An electron around a charged core in a spherical shell: local-energy bounds

In effective atomic units, H = −½∇² + 1/r acts in the 3D continuum region 0.5 < r < 2, with ψ = 0 on both walls. Bound E, the second level with ℓ = 1, from both sides. Levels are counted within that sector.

Bounds, including intermediate ones, are rounded outwards (lower ones down, upper ones up). Gaps and shortfalls come from the printed numbers.

Since 1/r ≥ 0.5, and the second level without it is at least 9.67, E ≥ 10.17.

Put r = 0.5 + 1.5x and write the radial function as f(x)/r. On 0 < x < 1,
  Hf = [−(2 + 12x + 18x²)f″ + (54 + 54x)f]/(9 + 54x + 81x²).
The boundary conditions are f(0) = 0 and f(1) = 0. Any such f with one simple node and a bounded local energy e = Hf/f is the second eigenfunction of H − e, with eigenvalue 0, so E lies between the extremes of e. The node is put at x = 1/2. For e to stay finite, f needs f″(0) = 0, f″(1) = 0 and f″(1/2) = 0.

The simplest choice is f = x − 10x³ + 15x⁴ − 6x⁵ = x(1 − x)(1 − 2x)(1 + 3x − 3x²). Then e = (58 + 312x + 360x² − 54x³)/(3 + 27x + 72x² + 27x³ − 81x⁴), which is least near x = 0.57 and greatest at x = 0, so 8.9 ≤ E ≤ 58/3.

Degree 7 allows:
  f = x(1 − x)(1 − 2x)(1 + 3x + x² − 8x³ + 4x⁴) = x − 6x³ − 5x⁴ + 30x⁵ − 28x⁶ + 8x⁷,
  f′ = 1 − 18x² − 20x³ + 150x⁴ − 168x⁵ + 56x⁶,
  f″ = −36x − 60x² + 600x³ − 840x⁴ + 336x⁵,
  (9 + 54x + 81x²)·Hf = 126x + 606x² − 156x³ − 5034x⁴ − 42x⁵ + 11196x⁶ − 7128x⁷ + 432x⁸,
  e = (42 + 328x + 848x² + 210x³ − 1080x⁴ + 72x⁵)/(3 + 27x + 84x² + 75x³ − 105x⁴ − 144x⁵ + 108x⁶).
Expand both polynomials in x^j(1 − x)^(6 − j):
j | numerator | denominator | ratio
0 | 42 | 3 | 14.00
1 | 580 | 45 | 12.89
2 | 3118 | 264 | 11.81
3 | 7722 | 741 | 10.42
4 | 8548 | 939 | 9.10
5 | 3826 | 360 | 10.63
6 | 420 | 48 | 8.75
The denominators are positive, so f has no other zero and e is a weighted mean of the ratios. Rows 6 and 0 prove 8.75 ≤ E ≤ 14.00.

The next level in the sector is Δ ≈ 11.0 higher. Polynomials that share a numerical solution's node, near x = 0.5214, are fitted to flatten e about its energy. Checked exactly, they give:
degree | lower | upper | gap/Δ | seconds
7 | 9.6 | 11.5 | 0.17 | 0.009
9 | 10.49 | 10.64 | 0.014 | 0.01
11 | 10.5649 | 10.5702 | 4.8e-4 | 0.02
13 | 10.5668 | 10.5681 | 1.2e-4 | 0.04
16 | 10.567401 | 10.567468 | 6.1e-6 | 0.05
19 | 10.5674323 | 10.5674358 | 3.2e-7 | 0.08

At E ≈ 10.57 the eigenfunction's series begins x − 3.43x³ − 11.3x⁴ + 31.9x⁵, and f begins x − 6x³ − 5x⁴ + 30x⁵. The printed f of degree 7 has ⟨r⟩ ≈ 1.250, against 1.243 for the eigenfunction (both uncertified). Its bounds are 0.48 Δ apart, while its mean energy is only 2.4e-5 Δ above E (from unrounded values). With the node held at 1/2, the fit of degree 19 gives only 9.4 ≤ E ≤ 11.7, a gap of 0.21 Δ. The comparison bound falls short of the best upper bound by 0.036 Δ (potential's minimum).

Local-energy bounds on the lowest level at four values of ℓ:
ℓ | lower | upper
0 | 3.030 | 3.031
1 | 3.742 | 3.743
2 | 5.072 | 5.073
3 | 6.890 | 6.891
So E lies above the lowest levels of ℓ = 0, 1, 2 and 3.